Does a stack of three dielectric layers reflect at every angle up to 45°?

An infinite stack of period 1 has thicknesses d = 0.1, 0.3 and 0.6 and permittivities ε = 4, 10 and 8. Let ν be the period over the vacuum wavelength, and λ = (2πν)². Light that has angle θ in vacuum obeys −(p u′)′ = λ w u, with p = 1 and w = ε − sin²θ for TE waves, or p = 1/ε and w = 1 − sin²θ/ε for TM waves. The first gap runs from ν₁ to ν₂. Is any frequency in it for both polarizations and all θ ≤ 45°?

Bounds are rounded outwards (lower ones down, upper ones up). Percentages come from the printed numbers.

As θ grows w falls, so by min–max every edge rises, and only ν₂ at 0° and ν₁ at 45° matter. At 0° the two polarizations have the same bands, so start there with TE. The edges are the two lowest antiperiodic eigenvalues λⱼ = 1/xⱼ, and by Hadamard's theorem the period's transfer matrix has (2 + tr T)/4 = Π(1 − λxⱼ). A layer with r = d/p, m = wd and φ² = λrm multiplies (u, pu′) by [[cos φ, r sin φ/φ], [−λm sin φ/φ, cos φ]]. The running product T is a power series with exact rational coefficients, shown here cut short and rounded:

through layer | r | m | T₁₁ | T₁₂ | T₂₁ | T₂₂
1 | 0.1 | 0.4 | 1 − 0.02λ + 6.6667×10⁻⁵λ² | 0.1 − 0.00066667λ | −0.4λ + 0.0026667λ² | 1 − 0.02λ + 6.6667×10⁻⁵λ²
2 | 0.3 | 3 | 1 − 0.59λ + 0.061617λ² | 0.4 − 0.096667λ | −3.4λ + 0.69267λ² | 1 − 0.77λ + 0.089817λ²
3 | 0.6 | 4.8 | 1 − 4.07λ + 2.6516λ² | 1 − 1.4227λ | −8.2λ + 10.725λ² | 1 − 4.13λ + 2.9298λ²

The full, unrounded product has
(2 + tr T)/4 ≈ 1 − 2.05 λ + 1.395358 λ² − 0.3788324 λ³ + 0.05501071 λ⁴ − 0.004964941 λ⁵ + …

The xⱼ are the Green's operator's eigenvalues, all positive, and Newton's identities give its traces sₙ = Σ xⱼⁿ:
s₁ = Σr Σm/4 = 1×8.2/4 = 2.05
s₂ ≈ 2.05 s₁ − 1.395358 × 2 ≈ 1.411784
s₃ ≈ 2.05 s₂ − 1.395358 s₁ + 0.3788324 × 3 ≈ 1.170171
s₄ ≈ 2.05 s₃ − 1.395358 s₂ + 0.3788324 s₁ − 0.05501071 × 4 ≈ 0.9854700
s₅ ≈ 2.05 s₄ − 1.395358 s₃ + 0.3788324 s₂ − 0.05501071 s₁ + 0.004964941 × 5 ≈ 0.8342883

Since x₁ ≤ s₁, ν₁ ≥ 0.111 (Lyapunov, Krein). The ratio sₙ/sₙ₋₁ bounds x₁ from below, being a weighted mean of the xⱼ. Likewise the roots of (s₃ − xs₂)(s₅ − xs₄) = (s₄ − xs₃)² are Ritz values, and bound x₁ and x₂ from below. From these s₂ to s₅, x² − 1.12270x + 0.232531 ≈ 0, so x₁ ≥ 0.84872 and x₂ ≥ 0.273. Each leaves less of s₅ for the other: x₁⁵ + x₂⁵ ≤ s₅, with x₂ ≤ x₁, gives x₁ ≤ 0.96407 and x₂ ≤ 0.831. The exact traces confirm all four. Without rounding, in terms of ν = 1/(2π√x), and ending at other traces, against a true gap of about 0.011614 (uncertified, from the roots of 2 + tr T):

last trace | ν₁ | ν₂ | share of the gap proved
1 | ≥ 0.111 | ≥ 0.157 | none
2 | [0.146, 0.192] | ≥ 0.173 | none
3 | [0.155, 0.175] | ≥ 0.174 | none
4 | [0.159, 0.174] | [0.174, 0.629] | none
5 | [0.162, 0.173] | [0.174, 0.305] | 8.61%
6 | [0.1652, 0.1715] | [0.175, 0.198] | 30.1%
7 | [0.1683, 0.1696] | [0.1790, 0.1823] | 80.9%
8 | [0.16886, 0.16901] | [0.18033, 0.18075] | 97.5%
9 | [0.168925, 0.168940] | [0.180519, 0.180570] | 99.7%

For TM at 45°:

through layer | r | m | T₁₁ | T₁₂ | T₂₁ | T₂₂
1 | 0.4 | 0.0875 | 1 − 0.0175λ + 5.1042×10⁻⁵λ² | 0.4 − 0.0023333λ | −0.0875λ + 0.00051042λ² | 1 − 0.0175λ + 5.1042×10⁻⁵λ²
2 | 3 | 0.285 | 1 − 0.7075λ + 0.076929λ² | 3.4 − 0.65333λ | −0.3725λ + 0.083517λ² | 1 − 0.559λ + 0.054902λ²
3 | 4.8 | 0.5625 | 1 − 3.8455λ + 2.5413λ² | 8.2 − 10.087λ | −0.935λ + 1.2375λ² | 1 − 3.8215λ + 2.3414λ²

The full, unrounded product has
(2 + tr T)/4 ≈ 1 − 1.91675 λ + 1.220678 λ² − 0.3102574 λ³ + 0.04219190 λ⁴ − 0.003566978 λ⁵ + …

s₁ = Σr Σm/4 = 8.2×0.935/4 = 1.91675
s₂ ≈ 1.91675 s₁ − 1.220678 × 2 ≈ 1.232575
s₃ ≈ 1.91675 s₂ − 1.220678 s₁ + 0.3102574 × 3 ≈ 0.9535758
s₄ ≈ 1.91675 s₃ − 1.220678 s₂ + 0.3102574 s₁ − 0.04219190 × 4 ≈ 0.7491075
s₅ ≈ 1.91675 s₄ − 1.220678 s₃ + 0.3102574 s₂ − 0.04219190 s₁ + 0.003566978 × 5 ≈ 0.5912219

From these s₂ to s₅, x² − 1.02640x + 0.186308 ≈ 0, so x₁ ≥ 0.79080 and x₂ ≥ 0.235. Then x₁ ≤ 0.90001 and x₂ ≤ 0.777. The exact traces confirm all four. Without rounding, in terms of ν = 1/(2π√x), and ending at other traces, against a true gap of about 0.011034:

last trace | ν₁ | ν₂ | share of the gap proved
1 | ≥ 0.114 | ≥ 0.162 | none
2 | [0.151, 0.199] | ≥ 0.179 | none
3 | [0.160, 0.181] | ≥ 0.180 | none
4 | [0.165, 0.180] | [0.180, 0.663] | none
5 | [0.167, 0.179] | [0.180, 0.328] | 9.06%
6 | [0.1708, 0.1780] | [0.181, 0.208] | 27.2%
7 | [0.1744, 0.1760] | [0.1845, 0.1883] | 77.0%
8 | [0.17509, 0.17527] | [0.18596, 0.18645] | 96.9%
9 | [0.175169, 0.175188] | [0.186182, 0.186240] | 99.6%

So ν₁ at 45° lies in [0.175169, 0.175188] for TM, and nine traces likewise put it in [0.17395, 0.17397] for TE, against [0.180519, 0.180570] for ν₂ at 0°. Hence 0.175188 < ν < 0.180519 is in the gap throughout, which is 46% of the gap proved at 0°.